A Landau-level droplet of seven spin-polarized fermions at L = 61 with dipolar repulsion: bounds from smaller clusters

Seven spin-polarized fermions in the plane are restricted to one Landau level, with orbitals of angular momentum 0, 1, 2, … and total angular momentum L = 61, which leaves 6,430 states. A pair of relative angular momentum m (odd) has the energy V_m = 2(2m − 3)!!/(2m)!!, which is 1/r³ in the lowest level, scaled. Bound the least interaction energy E.

Bounds are rounded outwards (lower ones down, upper ones up), the certificate's constant down, and the first term of each S(x) up. Gaps come from the printed numbers.

The energy is Σ V_m n_m, where n_m ≥ 0 is the mean number of pairs with that m, so conditions on the n_m bound it from below. The m of the 21 pairs sum to 7/2 times the part of L that isn't in the centre of mass, so Σ m n_m ≤ 7·61/2 = 213.5, a mean m ≤ 61/6. The optimum, on the convex hull of V_m, is n₉ = 8.75 and n₁₁ = 12.25, with V₉ = 715/32768 and V₁₁ ≈ 0.01602, so E ≥ 8.75·(715/32768) + 12.25·0.01602 → 0.38.

The guiding-centre structure factor at wave number √x is a mean square. Averaged over directions, that says S(x) = 3.5 exp(x/2) + Σ n_m L_m(x) ≥ 0, with Laguerre's L_m. With the first term rounded up, that optimum has S(0.3) ≈ 4.07 + 8.75·(−0.418) + 12.25·(−0.465) ≈ −5.3. Imposing it at 19 points up to x = 5 gives 0.74, at n₅ ≈ 11.32, n₇ ≈ 2.15, n₁₇ ≈ 0.583 and n₁₉ ≈ 6.94 (rounded afterwards). The rounded certificate is V_m ≥ 0.108 − 0.00542 m + 0.0826 L_m(0.4) + 0.00307 L_m(1) for m = 1, 3, …, 61, so E ≥ 21·0.108 − 0.00542·213.5 − 0.0826·4.28 − 0.00307·5.78 ≥ 0.73. The unrounded certificate, which isn't printed, proves the stronger 0.74.

Clusters give another bound. Let e_k(M) be the least energy of k particles with angular momentum M. Any k of the seven have the same energy per pair as the whole, and a mean internal M ≤ 61(k − 1)/6, so the lower convex hull of e_k over all M ≤ 61 bounds that energy. Only M near the mean are listed, but the hull also takes in the others, bounded by diagonalization or by the hull for k − 1.
k = 3, mean M ≤ 61/3: for M = 16 to 25, e₃ ≥ 0.1009, 0.1009, 0.0739, 0.0739, 0.0739, 0.0571, 0.0571, 0.0571, 0.0459, 0.0459. The hull rests on M = 18 and 21, so E ≥ (21/3)·[(2/9)·0.0739 + (7/9)·0.0571] ≥ 0.42.
k = 4, mean M ≤ 61/2: for M = 26 to 35, e₄ ≥ 0.2098, 0.2098, 0.2064, 0.2064, 0.1618, 0.1618, 0.1592, 0.1592, 0.1303, 0.1303. The hull rests on M = 30 and 34, so E ≥ (21/6)·[(7/8)·0.1618 + (1/8)·0.1303] ≥ 0.55.

From above, the best single configuration, in the orbitals 0, 1, 10, 11, 12, 13, 14, has n₁, n₃, …, n₁₅ ≈ 1.79, 2.62, 3.58, 2.93, 2.62, 1.35, 0.69, 0.63 and, from all its unrounded n_m, E ≤ 2.53. Diagonalization gives 0.42, 4.50, 3.23, 2.10, 1.87, 1.71, 1.41, 1.24 and E ≤ 1.36.
bound | largest matrix | E ≥ | gap/1.36 | time
pairs | 1 | 0.38 | 72% | –
pairs and S(x) | 1 | 0.74 | 46% | 30 ms
k = 3 | 52 | 0.42 | 69% | 20 ms
k = 4 | 478 | 0.55 | 60% | 0.2 s

For L = 58 to 63, the best of these methods, rerun at each L, put E in [0.81, 1.42], [0.78, 1.42], [0.76, 1.40], [0.74, 1.36], [0.72, 1.32], [0.70, 0.94].